Ising model on the triangular lattice, with J₁, J₂, J₃, J₄, J₅ and J₆

The infinite triangular lattice consists of the integer points (x, y), with metric R² = x² + xy + y². Each site has a spin σ = ±1, and H = Σ J σᵢσⱼ, counting each pair once, with couplings labelled by symmetry class.

class | R² | example | pairs per site
1 | 1 | (0,0) to (1,0) | 3
2 | 3 | (0,0) to (1,1) | 3
3 | 4 | (0,0) to (2,0) | 3
4 | 7 | (0,0) to (2,1) | 6
5 | 9 | (0,0) to (3,0) | 3
6 | 12 | (0,0) to (2,2) | 3

Bound the ground-state energy per site, E₀, for (J₁, J₂, J₃, J₄, J₅, J₆) = (20, 21, 18, 12, 19, −12), (5, 2, 1, 1, −1, 1), (3, −1, 2, 1, 1, 1) and (10, 11, 9, −2, 9, 3).

With spatial averages C = ⟨σᵢσⱼ⟩, the energy per site is E = 3J₁C₁ + 3J₂C₂ + 3J₃C₃ + 6J₄C₄ + 3J₅C₅ + 3J₆C₆. An inequality that holds in every state of a small cluster can be averaged over all the cluster's symmetry images. That makes it a linear constraint on these moments in any configuration, periodic or not. Below, a, b, c, … are the values on a cluster's sites, in order, and brackets give the classes of their pairs. Each step adds a constraint that the last optimum violates, and minimizes E again. The steps were picked from a wider search, with the final certificate known.

For (20, 21, 18, 12, 19, −12), E = 60C₁ + 63C₂ + 54C₃ + 72C₄ + 57C₅ − 36C₆. Term by term, E ≥ −342 at the moments (C₁, C₂, C₃, C₄, C₅, C₆) = (−1, −1, −1, −1, −1, 1).
On the equilateral triangle a (3,0), b (0,1), c (1,3) [all pairs in class 4], ⟨(a+b+c)²⟩ = 3 + 6C₄ ≥ 1, as the sum is odd, so L₁ = 1 + 3C₄ ≥ 0. It was −2 at the last optimum; now linear programming gives E ≥ −294 at (−1, −1, −1, −1/3, −1, 1).
On the equilateral triangle a (2,0), b (0,1), c (1,2) [all pairs in class 2], (a+b+c)² ≥ 1 gives L₂ = 1 + 3C₂ ≥ 0. It was −2; now E ≥ −252 at (−1, −1/3, −1, −1/3, −1, 1).
On (0,0), (1,0), (0,1) [all pairs in class 1], (a+b+c)² ≥ 1 gives L₃ = 1 + 3C₁ ≥ 0. It was −2; now E ≥ −212 at (−1/3, −1/3, −1, −1/3, −1, 1).
On (0,0), (3,0), (0,3) [all pairs in class 5], (a+b+c)² ≥ 1 gives L₄ = 1 + 3C₅ ≥ 0. It was −2; now E ≥ −174 at (−1/3, −1/3, −1, −1/3, −1/3, 1).
On (0,0), (2,0), (0,2) [all pairs in class 3], (a+b+c)² ≥ 1 gives L₅ = 1 + 3C₃ ≥ 0. It was −2; now E ≥ −138 at (−1/3, −1/3, −1/3, −1/3, −1/3, 1).
On a (0,−1), b (2,−1), c (−1,0), d (0,0), e (1,0), f (2,0), g (0,1), k (−1,2), l (0,2) [ac, ad, be, bf, cd, de, dg, ef, eg, gk, gl, kl in class 1; ae, bd, cg, dk, el, fg in 2; ab, ag, bg, ce, ck, df, dl, ek, fl in 3; af, ak, bc, bl, cl, fk in 4; al, bk, cf in 5], ⟨(a+b+c+d+e+f+g+k+l)²⟩ = 9 + 24C₁ + 12C₂ + 18C₃ + 12C₄ + 6C₅ ≥ 1, so L₆ = 4 + 12C₁ + 6C₂ + 9C₃ + 6C₄ + 3C₅ ≥ 0. It was −8; now E ≥ −98 at (1/3, −1/3, −1/3, −1/3, −1/3, 1).
On (0,0), (1,0), (2,2) [ab in 1; bc in 4; ac in 6], (b+c−a)² ≥ 1 gives L₇ = 1 − C₁ + C₄ − C₆ ≥ 0. It was −2/3; now E ≥ −90 at (−1/3, −1/3, 5/9, −1/3, −1/3, 1).
On a (0,−1), b (1,−1), c (−1,0), d (0,0), e (1,0), f (2,0), g (−1,1), k (0,1), l (0,2) [ab, ac, ad, bd, be, cd, cg, de, dg, dk, ef, ek, gk, kl in 1; ae, ag, bc, bf, bk, ck, eg, el, fk, gl in 2; ak, bg, ce, df, dl, fl in 3; af, bl, cl, fg in 4; al, cf in 5], ⟨(a+b+c+d+e+f+g+k+l)²⟩ = 9 + 28C₁ + 20C₂ + 12C₃ + 8C₄ + 4C₅ ≥ 1, so L₈ = 2 + 7C₁ + 5C₂ + 3C₃ + 2C₄ + C₅ ≥ 0. It was −4/3; now E ≥ −238/3 at (1/9, −1/3, −1/3, 1/9, −1/3, 1).
The certificate is E + 238/3 = L₂ + 13L₄ + (10/3)L₆ + 36L₇ + 8L₈, in which no term is negative. From above, a search of periodic cells suggests σ = −1 only where x − y ≡ 0, 1, 2 mod 6 (6-site cell). Per cell 8 of 18, 12 of 18, 12 of 18, 16 of 36, 12 of 18 and 0 of 18 pairs are antiparallel, which matches the optimum, so E₀ = −238/3.
Relative to the ordering energy (a uniformly random configuration’s energy minus this one’s), 238/3, the gap went 331%, 271%, 218%, 167%, 119%, 74%, 24%, 13%, 0, and dropping one constraint reopens it to 1.7% (L₂), 33% (L₄), 10% (L₆), 24% (L₇) or 13% (L₈). For general couplings the multipliers are (3J₂ + 4J₃ − 3J₁ − 6J₄)/3 on L₂, (3J₅ − J₃)/3 on L₄, (3J₃ − J₁ − 2J₄)/3 on L₆, 6J₄ − 2J₃ on L₇, J₁ − 2J₃ + 2J₄ on L₈ and 2J₃ − 6J₄ − 3J₆ on (1 − C₆). Varying J₂ alone, the proof holds for J₂ ≥ 20.

For (5, 2, 1, 1, −1, 1), E = 15C₁ + 6C₂ + 3C₃ + 6C₄ − 3C₅ + 3C₆. With L₁ to L₈, E ≥ −40/3 at (−1/3, −1/3, 5/9, −1/3, 1, −1).
On (2,−2), (−2,0), (0,2) [all pairs in class 6], (a+b+c)² ≥ 1 gives L₉ = 1 + 3C₆ ≥ 0. It was −2; now E ≥ −34/3 at (−1/3, −1/3, 5/9, −1/3, 1, −1/3).
On a (2,−1), b (0,0), c (1,0), d (2,0), e (−1,1), f (0,1), g (1,1), k (0,2), l (1,2) [ac, ad, bc, be, bf, cd, cf, cg, dg, ef, fg, fk, gk, gl, kl in 1; ab, ag, bg, ce, ck, df, dl, ek, fl in 2; af, bd, bk, cl, dk, eg in 3; ae, ak, al, bl, de, el in 4], ⟨(a+b+c+d+e+f+g+k+l)²⟩ = 9 + 30C₁ + 18C₂ + 12C₃ + 12C₄ ≥ 1, so L₁₀ = 4 + 15C₁ + 9C₂ + 6C₃ + 6C₄ ≥ 0. It was −8/3; now E ≥ −10 at (−1/3, −1/3, 1, −1/3, 1, −1/3).
On a (0,−1), b (−2,0), c (0,0), d (1,0), e (0,2) [ac, cd in 1; ab, ad, de in 2; bc, ce in 3; ae, bd in 5; be in 6], ⟨(a−b+c+d−e)²⟩ = 5 + 4C₁ − 2C₂ − 4C₃ − 4C₅ + 2C₆ ≥ 1, so L₁₁ = 2 + 2C₁ − C₂ − 2C₃ − 2C₅ + C₆ ≥ 0. It was −8/3; now E ≥ −82/11 at (−1/11, 5/33, −1/3, −1/3, 1, −1/3).
On a (1,−2), b (0,0), c (3,0), d (1,1), e (−1,2) [ab, bd, be, cd, de in 2; ad, bc in 5; ac, ae, ce in 6], ⟨(a−b+c−d+e)²⟩ = 5 − 6C₂ − 4C₅ + 6C₆ ≥ 1, so L₁₂ = 2 − 3C₂ − 2C₅ + 3C₆ ≥ 0. It was −16/11; now E ≥ −50/7 at (1/21, −1/3, 1/21, −1/3, 1, −1/3).
On a (0,0), b (2,0), c (−1,1), d (2,1), e (0,3) [ac, bd in 1; ab, de in 3; ad, bc, be, ce in 4; ae, cd in 5], ⟨(b+c+e−a−d)²⟩ = 5 − 4C₁ − 4C₃ + 8C₄ − 4C₅ ≥ 1, so L₁₃ = 1 − C₁ − C₃ + 2C₄ − C₅ ≥ 0. It was −16/21; now E ≥ −62/9 at (−19/81, 5/81, 13/81, −1/3, 11/27, −1/3).
The certificate is E + 62/9 = (1/3)L₉ + (8/9)L₁₀ + L₁₁ + (1/3)L₁₂ + (1/3)L₁₃. Take σ = +1 only at (0,0), (2,0), (0,1), (0,2), with periods (3,0), (0,3) (9-site 3×3 cell). Per cell 14 of 27, 18 of 27, 14 of 27, 28 of 54, 0 of 27 and 18 of 27 pairs are antiparallel, and the moments are (−1/27, −1/3, −1/27, −1/27, 1, −1/3), so E₀ = −62/9.
Relative to the ordering energy, 62/9, the gap went 94%, 65%, 45%, 8.2%, 3.7%, 0, and dropping one constraint reopens it to 9.7% (L₉), 31% (L₁₀), 26% (L₁₁), 7.6% (L₁₂) or 3.7% (L₁₃). The simpler choice of σ = −1 only where x − y ≡ 0, 1, 3, 6 mod 8 (8-site cell) has moments (−1/3, 2/3, −1/3, −1/3, 1/3, 1/3), so the certificate's nonzero terms are L₉ = 2, L₁₀ = 1, L₁₁ = 1, L₁₂ = 1/3 and L₁₃ = 2/3, and it lies (1/3)·2 + (8/9)·1 + 1 + (1/3)·(1/3) + (1/3)·(2/3) = 26/9 above the lower bound.

For (3, −1, 2, 1, 1, 1), E = 9C₁ − 3C₂ + 6C₃ + 6C₄ + 3C₅ + 3C₆. With L₁ to L₁₃, E ≥ −32/3 at (−1/3, 1, −1/3, −1/3, −1/3, 1/9).
On (0,0), (1,1), (2,2) [ab, bc in 2; ac in 6], (a−b+c)² ≥ 1 gives L₁₄ = 1 − 2C₂ + C₆ ≥ 0. It was −8/9; now E ≥ −8 at (−1/3, 1, −1/3, −1/3, −1/3, 1).
On the sites of L₁₃, ⟨(a+b+c+d+e)²⟩ = 5 + 4C₁ + 4C₃ + 8C₄ + 4C₅ ≥ 1, so L₁₅ = 1 + C₁ + C₃ + 2C₄ + C₅ ≥ 0. It was −2/3; now E ≥ −7 at (−1/3, 2/3, −1/3, −1/3, 1/3, 1/3).
The certificate is E + 7 = (1/2)L₃ + (1/2)L₆ + 3L₁₄ + (3/2)L₁₅. Take σ = −1 only where x − y ≡ 0, 1, 3, 6 mod 8 (8-site cell). Per cell 16 of 24, 4 of 24, 16 of 24, 32 of 48, 8 of 24 and 8 of 24 pairs are antiparallel, which matches the optimum, so E₀ = −7.
Relative to the ordering energy, 7, the gap went 52%, 14%, 0, and dropping one constraint reopens it to 14% (L₃), 14% (L₆), 24% (L₁₄) or 14% (L₁₅). For general couplings the multipliers are 2J₄ − 2J₅ on L₁, (2J₁ − 3J₂ − 2J₅ − 6J₆)/2 on L₃, J₃ − J₂ − J₅ − 2J₆ on L₅, (J₂ + 2J₆)/2 on L₆, 3J₆ on L₁₄ and (6J₅ − 3J₂ − 6J₆)/2 on L₁₅. Varying J₆ alone, the proof holds for 1/2 ≤ J₆ ≤ 1.

For (10, 11, 9, −2, 9, 3), E = 30C₁ + 33C₂ + 27C₃ − 12C₄ + 27C₅ + 9C₆. With L₁ to L₁₅, E ≥ −338/7 at (−1/7, −1/3, −1/3, 1, −1/3, −1/3).
On (1,0), (3,1), (0,2) [ac in 2; ab, bc in 4], (a−b+c)² ≥ 1 gives L₁₆ = 1 + C₂ − 2C₄ ≥ 0. It was −4/3; now E ≥ −242/7 at (1/21, −1/3, −1/3, 1/3, −1/3, −1/3).
On a (0,0), b (2,0), c (1,1), d (0,2), e (2,2) [bc, cd in 1; ac, ce in 2; ab, ad, bd, be, de in 3; ae in 6], ⟨(a+b+c+d+e)²⟩ = 5 + 4C₁ + 4C₂ + 10C₃ + 2C₆ ≥ 1, so L₁₇ = 2 + 2C₁ + 2C₂ + 5C₃ + C₆ ≥ 0. It was −4/7; now E ≥ −946/29 at (−1/87, −1/3, −17/87, 1/3, −1/3, −1/3).
On the centred hexagon a (2,−1), b (0,0), c (3,0), d (1,1), e (−1,2), f (2,2), g (0,3) [ab, ac, ad, bd, be, cd, cf, de, df, dg, eg, fg in 2; ae, af, bc, bg, cg, ef in 5; ag, bf, ce in 6], ⟨(a+b+c+d+e+f+g)²⟩ = 7 + 24C₂ + 12C₅ + 6C₆ ≥ 1, so L₁₈ = 1 + 4C₂ + 2C₅ + C₆ ≥ 0. It was −4/3; now E ≥ −943/29 at (−25/87, 0, −19/87, 1/2, −1/3, −1/3).
On (0,0), (2,1), (1,2) [bc in 1; ab, ac in 4], (b+c−a)² ≥ 1 gives L₁₉ = 1 + C₁ − 2C₄ ≥ 0. It was −25/87; now E ≥ −514/17 at (−25/102, 0, −4/17, 77/204, −1/3, −1/3).
On a (0,0), b (1,0), c (2,0), d (3,0), e (1,1), f (−1,2), g (0,2), k (1,2), l (2,2), add these lines, whose means follow the arrows:
  ab + bc + be + cd + ce + eg + ek + fg + gk + kl → 10C₁
  ae + af + bg + ck + de + dl + ef + el → 8C₂
  ac + ag + bd + bf + bk + cg + cl + dk + fk + gl → 10C₃
  ak + bl + cf + dg → 4C₄
  ad + fl → 2C₅
  al + df → 2C₆
Over 2⁹ states the least sum is −4, so L₂₀ = 2 + 5C₁ + 4C₂ + 5C₃ + 2C₄ + C₅ + C₆ ≥ 0. It was −16/51; now E ≥ −88/3 at (−1/9, −1/9, −1/3, 4/9, −1/3, 1/9).
The certificate is E + 88/3 = (31/6)L₄ + (2/3)L₅ + (3/2)L₁₇ + 4L₁₈ + (19/2)L₁₉ + (7/2)L₂₀. Take σ = −1 only where 2x − y ≡ 0, 1, 3, 5, 8, 10 mod 12 (12-site cell). Per cell 20 of 36, 20 of 36, 24 of 36, 20 of 72, 24 of 36 and 16 of 36 pairs are antiparallel, which matches the optimum, so E₀ = −88/3.
Relative to the ordering energy, 88/3, the gap went 65%, 18%, 11%, 11%, 3.1%, 0, and dropping one constraint reopens it to 32% (L₄), 1.1% (L₁₇), 6.2% (L₁₈), 7.7% (L₁₉) or 3.1% (L₂₀). Dropping just L₅ costs nothing. As C₂ = −1/9 − (5/18)L₄ + (5/9)L₅ − (1/2)L₁₇ + (1/3)L₁₈ + (1/6)L₁₉ + (1/6)L₂₀, any configuration within ε of E₀ has −1/9 − (1/3)ε ≤ C₂ ≤ −1/9 + (5/6)ε.

The searches whose results were kept took 0.3 s, with candidate clusters and inequalities already listed.